A wire network of six cells at flux 1/6 per square

· 1 · ·
· 2 3 4
5 5 6 ·
· 5 · ·

Equal digits mark the unit squares of one cell, and thin wires follow the cells' outlines. With f = 1/6 flux quanta per square, bound the lowest eigenvalue λ of (−i d/ds − a)², where a is the vector potential along a wire and junctions are Kirchhoff. In a superconductor, λ sets the Little–Parks shift of Tc.

Bounds are rounded outwards (lower ones down, upper ones up). Percentages come from the printed bounds.

From the picture's lower left corner, the junctions are at A(1, 3), B(2, 3), C(3, 3), D(1, 2), E(2, 2), F(3, 2), G(2, 1). A ring of length P whose flux is δ from an integer costs at least (2πδ/P)². Share out each wire's kinetic energy among rings:

cells enclosed | wires | P | flux | level | share | share×level ≥
1 | AB AB′ | 4 | 1/6 | π²/144 | 2/3 | 0.0456
4 | CF CF′ | 4 | 1/6 | π²/144 | 1/6 | 0.0114
5 | DE DG EG | 8 | 1/2 | π²/64 | 1/2 | 0.0771
3, 4 | BC BE CF′ EF | 6 | 1/3 | π²/81 | 1/6 | 0.0203
1, 2, 3 | AB′ AD BC CF DE EF | 8 | 1/2 | π²/64 | 1/3 | 0.0514
2, 3, 6 | AB AD BC CF DE EG FG | 8 | 1/2 | π²/64 | 1/6 | 0.0257
2, 5, 6 | AB AD BE DG EF FG | 12 | 5/6 | π²/1296 | 1/6 | 0.0012
3, 4, 6 | BC BE CF′ EG FG | 8 | 1/2 | π²/64 | 1/3 | 0.0514

No wire's shares may exceed 1 in all, and each wire collects share×level from every ring through it. The phase θ is for later.

wire | cells beside it | ℓ | θ = 2πf∫x dy | share used | cost per probability
AB | 1, 2 | 1 | 0 | 1 | 0.0456 + 0.0257 + 0.0012 = 0.0725
AB′ | 1 | 3 | −π/3 | 1 | 0.0456 + 0.0514 = 0.0970
AD | 2 | 1 | −π/3 | 2/3 | 0.0514 + 0.0257 + 0.0012 = 0.0783
BC | 3 | 1 | 0 | 1 | 0.0203 + 0.0514 + 0.0257 + 0.0514 = 0.1488
BE | 2, 3 | 1 | −2π/3 | 2/3 | 0.0203 + 0.0012 + 0.0514 = 0.0729
CF | 3, 4 | 1 | −π | 2/3 | 0.0114 + 0.0514 + 0.0257 = 0.0885
CF′ | 4 | 3 | −4π/3 | 2/3 | 0.0114 + 0.0203 + 0.0514 = 0.0831
DE | 2, 5 | 1 | 0 | 1 | 0.0771 + 0.0514 + 0.0257 = 0.1542
DG | 5 | 6 | π/3 | 2/3 | 0.0771 + 0.0012 = 0.0783
EF | 3, 6 | 1 | 0 | 2/3 | 0.0203 + 0.0514 + 0.0012 = 0.0729
EG | 5, 6 | 1 | −2π/3 | 1 | 0.0771 + 0.0257 + 0.0514 = 0.1542
FG | 6 | 2 | −π | 2/3 | 0.0257 + 0.0012 + 0.0514 = 0.0783

The cheapest wire bounds the whole, so λ ≥ 0.0725, set by AB. From above, London's trial state has constant modulus. If its phase winds (0, 0, 0, 0, 1, 0) times around the cells, its loop currents 2πj obey Kirchhoff's equations, with lengths as resistances and winding − flux as the source:

4j₁ − j₂ = −1/6
−j₁ + 4j₂ − j₃ − j₅ = −1/6
−j₂ + 4j₃ − j₄ − j₆ = −1/6
−j₃ + 4j₄ = −1/6
−j₂ + 8j₅ − j₆ = 1 − 1/2
−j₃ − j₅ + 4j₆ = −1/6

Thus j ≈ (−0.05816, −0.06596, −0.08686, −0.06338, 0.04783, −0.05142), and Σj×(right side) ≈ 0.07821. Times 4π², over the total length 22, this gives λ ≤ 0.1404. The windings (0, 0, 0, 0, 0, 0) give the next-lowest value, 0.2112.

Solving on each wire gives an exact count. The levels below k² number Σ⌊kℓ/π⌋ plus the negative pivots of the Hermitian matrix with diagonal Σ cot kℓ and off-diagonals −Σexp(iθ)/sin kℓ.

Here every kℓ is below π, so only the pivots count.

k | pivots, A to G | count
0.3618 | 5.81, 6.31, 4.55, 2.63, 5.05, 2.36, 0.0022 | 0
0.3619 | 5.81, 6.31, 4.55, 2.63, 5.04, 2.35, −0.0029 | 1

The count gives 0.130899 ≤ λ ≤ 0.130972. The rings reach 55% of that upper bound, and London's exceeds it by 7.2%.

The three methods at this and other fields:

flux f | rings' bound, best shares | λ | London's bound | windings
1/16 | 0.0183 | 0.0293 to 0.0294 | 0.0297 | (0, 0, 0, 0, 0, 0)
1/8 | 0.0645 | 0.107 to 0.108 | 0.119 | (0, 0, 0, 0, 0, 0)
1/6 | 0.0779 | 0.130899 to 0.130972 | 0.141 | (0, 0, 0, 0, 1, 0)
3/16 | 0.0768 | 0.134 to 0.135 | 0.158 | (0, 0, 0, 0, 1, 0)
1/4 | 0.0614 | 0.133 to 0.134 | 0.248 | (0, 0, 0, 0, 1, 0)
3/8 | 0.0986 | 0.145 to 0.146 | 0.370 | (0, 0, 1, 0, 1, 0)
1/2 | 0.137 | 0.172 to 0.173 | 0.438 | (0, 1, 0, 1, 1, 1)